Stability against breakup of charges (+2, −1, −1, −1) of masses (∞, 3, 2, 1)

Four point charges move in continuous three-dimensional space, with H = Σ pᵢ²/2mᵢ + Σᵢ<ⱼ qᵢqⱼ/rᵢⱼ and ħ = 1. Particles 1 to 4 have charges +2, −1, −1, −1 and masses ∞, 3, 2, 1. E is the bottom of the spectrum. Labels such as 12 name groups of particles. Is there a bound state, and by how much?

All bounds are rounded outwards (lower ones down, upper ones up). Percentages come from the printed numbers and, except the first trial function's, are rounded down.

By the HVZ theorem the continuum starts at the lowest breakup into two fragments. A trial energy proves binding only against lower bounds on those. A fragment with no attraction counts as 0, and a pair with attraction −g/r and ν = 1/mᵢ + 1/mⱼ has −g²/(2ν). Triples are bounded below by a verified local energy (Barta) or by their pairs. Upper bounds come from Gaussians or from their own breakups. Rounded outwards:
12: g = 2, ν = 1/3, energy −6
13: g = 2, ν = 0.5, energy −4
14: g = 2, ν = 1, energy −2
123: [−7.45176, −7.43339], at least 23% below its pair 12
124: [−6.57728, −6.56139], at least 9.3% below its pair 12
134: [−4.64316, −4.63071], at least 15% below its pair 13

The breakups are:
fragments | their charges | energy
123 + 4 | 0, −1 | [−7.45176, −7.43339]
124 + 3 | 0, −1 | [−6.57728, −6.56139]
12 + 34 | +1, −2 | −6
134 + 2 | 0, −1 | [−4.64316, −4.63071]
13 + 24 | +1, −2 | −4
14 + 23 | +1, −2 | −2
234 + 1 | −3, +2 | 0
The lowest is 123 + 4.

A first trial function is exp(−Σ aᵢⱼrᵢⱼ²), with a₁₂ = 9.6, a₁₃ = 1.7, a₁₄ = 0.0076 and the rest zero. Its kinetic energy is (3/2)Σaν ≈ (3/2)(9.6 × 1/3 + 1.7 × 0.5 + 0.0076 × 1) ≈ 6.09. Each ⟨1/r⟩ is √(8/(πΩ)), where Ω is the pair's resistance in a network of conductances aᵢⱼ: Ω₁₂ = 0.1042, Ω₁₃ = 0.5882, Ω₁₄ = 131.6, Ω₂₃ = 0.6924, Ω₂₄ = 131.7, Ω₃₄ = 132.2. The potential energy is −2 × 4.944 − 2 × 2.081 − 2 × 0.1391 + 1.918 + 0.1391 + 0.1388 ≈ −12.13. The total, about −6.04, is 19% short of −7.45176.

Sums of such Gaussians, with every aᵢⱼ locally optimized as a random search adds terms, under a growing cap on their widths, give in ball arithmetic the upper bounds U. Margins are relative, and rounded down.
Gaussians | U | margin below −7.45176 | below −7.43339 (no proof) | seconds
1 | −6.061 | −18.7% | −18.5% | 0.06
3 | −7.105 | −4.66% | −4.42% | 0.2
8 | −7.382 | −0.937% | −0.692% | 0.6
20 | −7.42862 | −0.311% | −0.0642% | 1.5
60 | −7.43279 | −0.255% | −0.00808% | 2.8
200 | −7.43326 | −0.249% | −0.00175% | 9.5

The best U stays 1.3×10⁻⁴ above the fragments' upper bound, with ⟨r₃₄⟩ = 67 in the last trial state. So no binding is found, though these bounds don't exclude it. A separate splitting of H into triples gives E ≥ −7.498, so the binding energy is at most 0.0647.